Moment hierarchy for the spin-1/2 Heisenberg model on a bond-depleted diamond lattice, J = (1, 1, 1)

Spins 1/2 sit on an infinite diamond lattice with 1/4 of its bonds removed. Its 3D cell has eight sites (A1, A2, B1, B2, C1, C2, D1, D2), and B1(−1,0,0) is B1 shifted by (−1,0,0) cells. Each cell's twelve bonds form three symmetry classes:
class 1, J₁ = 1: A1–B1, A1–B2, A2–B1(−1,0,0), A2–B2 (making chains)
class 2, J₂ = 1: B1–C1, B1–C2(0,1,−1), B2–C1(0,0,1), B2–C2 (making chains)
class 3, J₃ = 1: A1–D1, A1–D2, A2–D1(−1,−1,0), A2–D2(0,−1,0) (making chains)
H = Σ J Sᵢ·Sⱼ counts each bond once, with ħ = 1. Bound the ground-state energy per site, e.

Bounds and proved ranges are rounded outwards (lower ends down, upper ends up), and a tiny safety margin can shift even round values. Gaps and percentages come from the printed numbers.

Let c₁, c₂, c₃ be the means of ⟨S·S⟩ over each class. Then e = 0.5 c₁ + 0.5 c₂ + 0.5 c₃. Squares give a first bound. Their four-spin terms cancel by S×S = iS, and an unbonded pair is given its extreme S·S.
Let S be A1's spin, and L₁ the sum over B1, B2 and L₃ the sum over D1, D2. For U = −2.3 S − 0.22 L₁ − 0.5 L₃ + iS×(0.43 L₁ + L₃) and V = 1.15 + S·(0.43 L₁ + L₃),
  0 ≤ U†·U + V² = 5.29 + 3.6049 S·L₁ + 7.2 S·L₃ + 0.187075 L₁² + 0.865 L₁·L₃ + L₃².
On average S·L₁ = 2c₁, S·L₃ = 2c₃, L₁² ≤ 2, L₁·L₃ ≤ 1 and L₃² ≤ 2, so 7.2098 c₁ + 14.4 c₃ ≥ −8.52915.
Let S be B1's spin, and L₁ the sum over A1, A2(1,0,0) and L₂ the sum over C1, C2(0,1,−1). For U = −2.3 S − 0.22 L₁ − 0.5 L₂ + iS×(0.43 L₁ + L₂) and V = 1.15 + S·(0.43 L₁ + L₂),
  0 ≤ U†·U + V² = 5.29 + 3.6049 S·L₁ + 7.2 S·L₂ + 0.187075 L₁² + 0.865 L₁·L₂ + L₂².
On average S·L₁ = 2c₁, S·L₂ = 2c₂, L₁² ≤ 2, L₁·L₂ ≤ 1 and L₂² ≤ 2, so 7.2098 c₁ + 14.4 c₂ ≥ −8.52915.
Multiplying by 0.03472 and 0.03472 and adding gives e ≥ −0.59227 + R, with the remainder R = −0.00065 c₁ + 0.00004 c₂ + 0.00004 c₃ (rounded away from zero). Since c₁ ≤ 1/4, c₂ ≥ −3/4 and c₃ ≥ −3/4, R ≥ −0.00023. So e ≥ −0.5925.

Any state bounds e from above. These repeat a unit along the given cell vectors, perhaps with commuting or disjoint gates on top, so that interval arithmetic can evaluate them on the infinite lattice.
optimized unit | repeated by | e ≤
eight unentangled spins | (1,0,0) (0,1,0) (0,0,1) | −0.375 + 10⁻⁶
eight spins with 12 commuting gates exp(−iθSᶻSᶻ), one a bond, in local axes | (1,0,0) (0,1,0) (0,0,1) | −0.5083
one 16-site cluster | (1,0,0) (1,−1,1) (0,1,1) | −0.4875
one 16-site cluster joined by four 4-site gates | (1,0,0) (1,−1,1) (0,1,1) | −0.5215

The matrix ⟨P†Q⟩ over any list of operators is positive semidefinite in every state. A ground state averaged over symmetries keeps its energy, so entries can be equated under translations and 4 point operations, and many vanish or coincide by spin symmetries and time reversal. Optimizing over the remaining entries, or moments, is a semidefinite program, whose dual certificate is verified in interval arithmetic. Lists are centred on A1, B1, C1 and D1, with 1 included, and reach is the sum of an operator's sites' distances from the centre, in bonds. For example, with A1, B1, D1 as sites 0 to 2, the matrix's real part, summed over components, includes
P \ Q | S₀ | S₁ | S₂ | iS₀×S₁ | iS₀×S₂
S₀ | 3/4 | c₁ | c₃ | −c₁ | −c₃
S₁ | c₁ | 3/4 | ⟨S₁·S₂⟩ | c₁ | 0
S₂ | c₃ | ⟨S₁·S₂⟩ | 3/4 | 0 | c₃
iS₀×S₁ | −c₁ | c₁ | 0 | 3/8 − (1/2)c₁ | (1/2)⟨S₁·S₂⟩
iS₀×S₂ | −c₃ | 0 | c₃ | (1/2)⟨S₁·S₂⟩ | 3/8 − (1/2)c₃

rung | operators added (how many at each centre) | moments | e ≥ | relative gap to −0.5215 | uncertified c₁, c₂, c₃ | seconds
1 | Sᵢ to reach 1 (5+5+3+3) | 13 | −1.1251 | 116% | −0.75, −0.75, −0.75 | <0.1
2 | Sᵢ to reach 3 (29+29+23+23) | 192 | −1.1251 | 116% | −0.75, −0.75, −0.75 | <0.1
3 | Sᵢ·Sⱼ on bonds to reach 3 (12+12+8+8) | 245 | −0.7629 | 46% | −0.44, −0.54, −0.54 | <0.1
4 | Sᵢ×Sⱼ on bonds to reach 3 (12+12+8+8) | 351 | −0.5703 | 9.4% | −0.29, −0.43, −0.42 | 0.1
5 | rank-2 SᵢSⱼ on bonds to reach 3 (12+12+8+8) | 351 | −0.5703 | 9.4% | −0.29, −0.43, −0.42 | 0.1
6 | products of spins two steps apart to reach 2 (42+42+21+21) | 699 | −0.5589 | 7.2% | −0.27, −0.42, −0.42 | 0.3
7 | three-spin products to reach 3 (56+56+28+28) | 1223 | −0.5537 | 6.2% | −0.28, −0.41, −0.41 | 1
8 | Sᵢ to reach 4 (59+60+47+46); Sᵢ·Sⱼ on bonds to reach 7 (64+64+48+48); Sᵢ×Sⱼ on bonds to reach 5 (28+28+22+22); rank-2 SᵢSⱼ on bonds to reach 5 (28+28+22+22) | 4165 | −0.5489 | 5.3% | −0.27, −0.41, −0.41 | 23
Rank 2 is the symmetric traceless part of the tensor product, and pairs two steps apart get all three products. Three-spin products live on connected triples, as Sᵢ(Sⱼ·Sₖ) and Sᵢ·(Sⱼ×Sₖ). The levels of a two-arm star require 2c₃ ≥ −1, but rungs 1, 2 and 3 have −1.50, −1.50 and −1.08. Rung 4 has −0.84.

Starting from rung 7's −0.5537, each group of operators is either dropped or extended by one shell, and the extensions' gains were used to choose rung 8:
operators | e ≥ if dropped | next reach (how many) | moments | e ≥ if extended
Sᵢ | −0.5584 | 4 (59+60+47+46) | 2337 | −0.5509
Sᵢ·Sⱼ on bonds | −0.5537 | 5 (28+28+22+22) | 1583 | −0.5535
Sᵢ×Sⱼ on bonds | −0.5595 | 5 (28+28+22+22) | 1943 | −0.5502
rank-2 SᵢSⱼ on bonds | −0.5537 | 5 (28+28+22+22) | 2303 | −0.5537
products of spins two steps apart | −0.5556 | 4 (108+108+81+81) | 2991 | −0.5494
three-spin products | −0.5589 | 5 (80+80+52+52) | 2633 | −0.5526
Dropping Sᵢ×Sⱼ on bonds costs most, 0.0058 or 18% of that rung's gap. Of the extensions that were run, that of products of spins two steps apart gains most, 0.0043 or 13% of that rung's gap. Adding Sᵢ·Sⱼ on bonds gained 0.3622 at first, but none of that is lost by dropping them now.

Rung 8 raises the −0.5925 worked out above to −0.5489, with a separate certificate that isn't printed. So −0.5489 ≤ e ≤ −0.5215, which is 0.1465 to 0.1739 below the unentangled state's −0.375. Quantum Monte Carlo on 1152 sites at temperature 1/40 gives an uncertified −0.5258 ± 0.0001, 84% of the way from the lower bound to the upper. Minimizing and maximizing a mean under rung 7 and e ≤ −0.5215 bounds it too.
symmetry-averaged mean | rung 8, uncertified | best trial state | proved range
c₁ | −0.273 | −0.270 | −0.384 to −0.125
c₂ | −0.412 | −0.388 | −0.460 to −0.317
c₃ | −0.412 | −0.386 | −0.460 to −0.317
S·S on A1–A2 (2 steps) | 0.158 | not run | ≥ −0.140
S·S on A1–C1 (2 steps) | 0.190 | not run | ≥ 0.015
S·S on A1–B1(−1,0,0) (3 steps) | −0.147 | not run | −0.369 to 0.223
S·S on A1–B1(0,1,0) (3 steps) | −0.155 | not run | not run
S·S on A1–C1(0,1,0) (4 steps) | 0.176 | not run | not run

At other values of the spin S, rung 7 and a state with commuting gates, its repeating unit and angles chosen afresh for each row, give these bounds, beside the rung's uncertified means, all divided by S²:
S | e/S² ≥ | e/S² ≤ | relative gap | c₁ | c₂ | c₃ | S·S on A1–A2
1 | −1.8382 | −1.7475 | 5.2% | −1.07 | −1.30 | −1.30 | 0.81
3/2 | −1.7193 | −1.6609 | 3.5% | −1.06 | −1.19 | −1.19 | 0.87
2 | −1.6621 | −1.6192 | 2.6% | −1.04 | −1.14 | −1.14 | 0.90
5/2 | −1.6285 | −1.5946 | 2.1% | −1.04 | −1.11 | −1.11 | 0.92
3 | −1.6064 | −1.5784 | 1.8% | −1.03 | −1.09 | −1.09 | 0.94